Model of an ion on its carrier and first blue sideband: sixth level of a sector

A doublet (σz = ±1, σ₊ = σ₋† = |↑⟩⟨↓|) couples to an untruncated oscillator a. In units of a's quantum,
H = a†a + 0.5σz + 1.5(σ₊ + σ₋) + 1.5(a†σ₊ + aσ₋).
Enclose the sixth-lowest eigenvalue E among the states that H connects to |0,↑⟩ (no quanta).

Bounds are rounded outwards (lower ones down, upper ones up). Gaps come from the printed numbers.

aσ₋ annihilates |0,↑⟩, and σ₋ and a†σ₊ alternately generate |0,↑⟩, |0,↓⟩, |1,↑⟩, |1,↓⟩, |2,↑⟩, …. In this chain d(n) = ⟨n|H|n⟩ and β(n) = ⟨n−1|H|n⟩², counting sites from 0.
|j,↑⟩: d(2j) = j + 0.5, β(2j) = 2.25j.
|j,↓⟩: d(2j+1) = j − 0.5, β(2j+1) = 2.25.
Thus d = 0.5, −0.5, 1.5, 0.5, 2.5, 1.5, 3.5, 2.5, … and β = 0, 2.25, 2.25, 2.25, 4.5, 2.25, 6.75, 2.25, ….

For any weight q > 0, a link can lower the energy by at most qψ(n)² + (β/q)ψ(n−1)², by a completed square. So H ≥ diag R, with R(n) = d(n) − q(n) − β(n+1)/q(n+1) and q(0) = 0. For the tail, q(2j) = 0.625j and q(2j+1) = 1.5 give
R(2j) = j + 0.5 − 0.625j − 1.5 = 0.375j − 1,
R(2j+1) = j − 0.5 − 1.5 − 3.6 = j − 5.6.
Beyond site 18, R(n) ≥ R(20) = 2.75 ≥ x = 1.155, so there the pivots of H − x, eliminated inwards by p(n) = d(n) − x − β(n+1)/p(n+1), are at least q(n). From q(19) = 1.5, rounding down:
p(18): 8.345 − 2.25/1.5 → 6.845
p(17): 6.345 − 20.25/6.845 → 3.386
p(16): 7.345 − 2.25/3.386 → 6.68
p(15): 5.345 − 18/6.68 → 2.65
p(14): 6.345 − 2.25/2.65 → 5.495
p(13): 4.345 − 15.75/5.495 → 1.478
p(12): 5.345 − 2.25/1.478 → 3.822
p(11): 3.345 − 13.5/3.822 → −0.188
p(10): 4.345 + 2.25/0.188 → 16.313
p(9): 2.345 − 11.25/16.313 → 1.655
p(8): 3.345 − 2.25/1.655 → 1.985
p(7): 1.345 − 9/1.985 → −3.19
p(6): 2.345 + 2.25/3.19 → 3.05
p(5): 0.345 − 6.75/3.05 → −1.869
p(4): 1.345 + 2.25/1.869 → 2.548
p(3): −0.655 − 4.5/2.548 → −2.422
p(2): 0.345 + 2.25/2.422 → 1.273
p(1): −1.655 − 2.25/1.273 → −3.423
p(0): −0.655 + 2.25/3.423 → 0.002
With five negative pivots, Sylvester's law of inertia allows at most five levels below x, so E ≥ 1.155.

Cutting the chain after site 18 can only raise each level (Ritz). At x = 1.158, rounding up:
p(18): 8.342 → 8.342
p(17): 6.342 − 20.25/8.342 → 3.915
p(16): 7.342 − 2.25/3.915 → 6.768
p(15): 5.342 − 18/6.768 → 2.683
p(14): 6.342 − 2.25/2.683 → 5.504
p(13): 4.342 − 15.75/5.504 → 1.481
p(12): 5.342 − 2.25/1.481 → 3.823
p(11): 3.342 − 13.5/3.823 → −0.189
p(10): 4.342 + 2.25/0.189 → 16.247
p(9): 2.342 − 11.25/16.247 → 1.65
p(8): 3.342 − 2.25/1.65 → 1.979
p(7): 1.342 − 9/1.979 → −3.205
p(6): 2.342 + 2.25/3.205 → 3.045
p(5): 0.342 − 6.75/3.045 → −1.874
p(4): 1.342 + 2.25/1.874 → 2.543
p(3): −0.658 − 4.5/2.543 → −2.427
p(2): 0.342 + 2.25/2.427 → 1.27
p(1): −1.658 − 2.25/1.27 → −3.429
p(0): −0.658 + 2.25/3.429 → −0.001
Six are negative, so E < 1.158.

Likewise, with more digits and enough sites to converge, for levels 1 to 7:
level | uncoupled | lower | upper
1 | −0.5 | −2.2672 | −2.2671
2 | 0.5 | −1.5136 | −1.5135
3 | 0.5 | −0.7658 | −0.7657
4 | 1.5 | −0.0232 | −0.0231
5 | 1.5 | 0.7106 | 0.7107
6 | 2.5 | 1.1566 | 1.1567
7 | 2.5 | 1.4918 | 1.4919
Levels 6 and 7 stay at least 0.335 apart.

Levels 5 to 7 have the mean spacing D ≈ 0.391. Each row is a separate certificate, whose pivots keep more digits than the worked ones.
last site kept | lower (pivots) | upper (chain cut there) | gap/D | time
5 | −2.60 (tail) | 4.61 | 18 | 2 ms
7 | −1.60 (tail) | 2.78 | 11 | 2 ms
10 | −0.60 (tail) | 1.34 | 5.0 | 2 ms
14 | 1.146 | 1.163 | 0.043 | 2 ms
18 | 1.15659 | 1.15671 | 3.1e-4 | 3 ms
22 | 1.156681821 | 1.156681869 | 1.2e-7 | 4 ms
(tail): set by the least R further out.

The uncertified eigenvector's largest weights are 53% on |0,↑⟩, 14% on |1,↑⟩ and 10% on |0,↓⟩, with ⟨a†a⟩ ≈ 0.871 and ⟨σz⟩ ≈ 0.534.